Building a superpotential for a three-quarter-power potential for bottom–charm mesons, one function at a time

In the continuum in three dimensions, H = −0.4∇² + V(r), in GeV and GeV⁻¹, for a reduced mass of 1.25, with V(r) = −0.6/r^(3/4) + 0.3r^(3/4). Bound the lowest level E with ℓ = 2 and with ℓ = 4 by factorizing H. Errors are relative to the kinetic energy.

Bounds are rounded outwards (lower ones down, upper ones up). Errors come from the printed numbers, unless stated otherwise.

For ℓ = 2 and any φ(r), let A = d/dr − 3/r + φ. On reduced radial functions H = 0.4A†A + L, where L = V + 0.4(φ′ + 6φ/r − φ²), so E ≥ inf L (Barta), as A†A ≥ 0. If the solution of Au = 0 has a finite norm and energy, it gives the upper bound ⟨L⟩. Maximizing inf L is a convex problem. Of 30 candidate terms, each step adds the one that does best and can be rounded and proved in interval arithmetic, with near ties going to the shorter formula. A few of the others, picked by rank, are compared with it, using unrounded and uncertified optima. The tables give each step's bounds, L at a few radii, and the time to round and prove the lower bound. Errors are measured from the middle of the node count's interval.

1. Alone, r^(1/4) leaves an error of 9.3%. Using a constant instead would make it 1.9 times as large, and using 1/(10 + r) instead would make it 2.7 times as large. With φ = 0.7r^(1/4), L = 1.15/r^(3/4) − 0.196√r + 0.3r^(3/4) ≥ 0.847, tightest at r ≈ 3.2. Here u = r³ exp(−0.56r^(5/4)).
2. Adding r/√(100 + r²) removes 95% of the error. That gain would be 99% as large with r/(100 + r²), 3.2% with 1/(5 + r) and under 1% with 1/r. With φ = 0.395r^(1/4) + 1.327r/√(100 + r²), L = 0.3875/r^(3/4) − 0.06241√r + 0.3r^(3/4) + 3.7156/√(100 + r²) − 0.419332r^(5/4)/√(100 + r²) − 0.7043716r²/(100 + r²) − 0.5308r²/(100 + r²)^(3/2) ≥ 0.8805, tightest at r ≈ 2.7 and 5.7. Here u = r³ exp(−0.316r^(5/4) − 1.327√(100 + r²)).
3. Adding r/√(4 + r²) removes 88% of the error. That gain would be 85% as large with r/(1 + r²), 4.9% with 1/(2 + r) and under 1% with 1/r. With φ = 0.275r^(1/4) + 1.353r/√(100 + r²) + 0.1755r/√(4 + r²), φ′ = 0.06875/r^(3/4) + 135.3/(100 + r²)^(3/2) + 0.702/(4 + r²)^(3/2) and L ≥ 0.88194, tightest at r ≈ 2.5 and 4.3.

A validated node count gives 0.88214428 < E < 0.88214429, with a kinetic energy near 0.378.
step | lower | error | upper | error | L(1) | L(2.4) | L(3.4) | L(4.6) | L(7) | time
1 | 0.847 | 9.3% | 0.8862 | 1.1% | 1.254 | 0.871 | 0.849 | 0.888 | 1.040 | 10 ms
2 | 0.8805 | 0.43% | 0.882166 | 0.0057% | 0.9456 | 0.8811 | 0.8811 | 0.8813 | 0.8833 | 50 ms
3 | 0.88194 | 0.054% | 0.8821465 | 0.00059% | 0.88211 | 0.88194 | 0.88201 | 0.88199 | 0.89074 | 90 ms

Refitting without one term multiplies the final unrounded error by ∞ (r^(1/4)), 170 (r/√(100 + r²)) and 7.9 (r/√(4 + r²)). At step 3 the dual optimum (uncertified), the lowest-energy distribution that these terms can't rule out, puts probabilities 0.013, 0.416 and 0.571 at r ≈ 1.14, 2.36 and 4.34. Its ⟨r⟩ ≈ 3.47 and ⟨V⟩ ≈ 0.505 compare with the true 3.47 and 0.504.

For ℓ = 4, L = V + 0.4(φ′ + 10φ/r − φ²).

1. Alone, r^(1/4) leaves an error of 6.5%. Using a constant instead would make it 1.7 times as large, and using 1/(20 + r) instead would make it 2.3 times as large. With φ = 0.7r^(1/4), L = 2.27/r^(3/4) − 0.196√r + 0.3r^(3/4) ≥ 1.243, tightest at r ≈ 4.9. Here u = r⁵ exp(−0.56r^(5/4)).
2. Adding r/√(1 + r²) removes 98% of the error. That gain would be 99% as large with r e^(−0.05r). With φ = 1.82r^(1/4) − 1.7067r/√(1 + r²), L = 6.862/r^(3/4) − 1.32496√r + 0.3r^(3/4) − 7.50948/√(1 + r²) + 2.4849552r^(5/4)/√(1 + r²) − 1.165129956r²/(1 + r²) + 0.68268r²/(1 + r²)^(3/2) ≥ 1.2718, tightest at r ≈ 3.6 and 6.1. Here u = r⁵ exp(1.7067√(1 + r²) − 1.456r^(5/4)).
3. Adding r^(3/8) removes 62% of the error. That gain would be 39% as large with r e^(−0.5r). With φ = 0.25r^(1/4) − 0.823r/√(1 + r²) + 0.80967r^(3/8), L = 0.425/r^(3/4) + 3.3601305/r^(5/8) − 0.025√r − 0.161934r^(5/8) + 0.03777379644r^(3/4) − 3.6212/√(1 + r²) + 0.1646r^(5/4)/√(1 + r²) + 0.533086728r^(11/8)/√(1 + r²) − 0.2709316r²/(1 + r²) + 0.3292r²/(1 + r²)^(3/2) ≥ 1.27211, tightest at r ≈ 3.4 and 5.9.

A validated node count gives 1.272302748 < E < 1.272302749, with a kinetic energy near 0.448.
step | lower | error | upper | error | L(2) | L(3.8) | L(5) | L(6.3) | L(9) | time
1 | 1.243 | 6.5% | 1.2761 | 0.85% | 1.577 | 1.268 | 1.244 | 1.272 | 1.408 | 10 ms
2 | 1.2718 | 0.11% | 1.2723100 | 0.0016% | 1.3079 | 1.27187 | 1.27203 | 1.27183 | 1.27657 | 70 ms
3 | 1.27211 | 0.043% | 1.27230370 | 0.00021% | 1.2849 | 1.27217 | 1.27218 | 1.27215 | 1.27425 | 0.2 s

At step 3 the dual optimum (uncertified), the lowest-energy distribution that these terms can't rule out, puts probabilities 0.317 and 0.683 at r ≈ 3.43 and 5.83. Its ⟨r⟩ ≈ 5.07 and ⟨V⟩ ≈ 0.824 compare with the true 5.08 and 0.825.

These factorizations alone put the excitation energy between 0.38996 and 0.39037.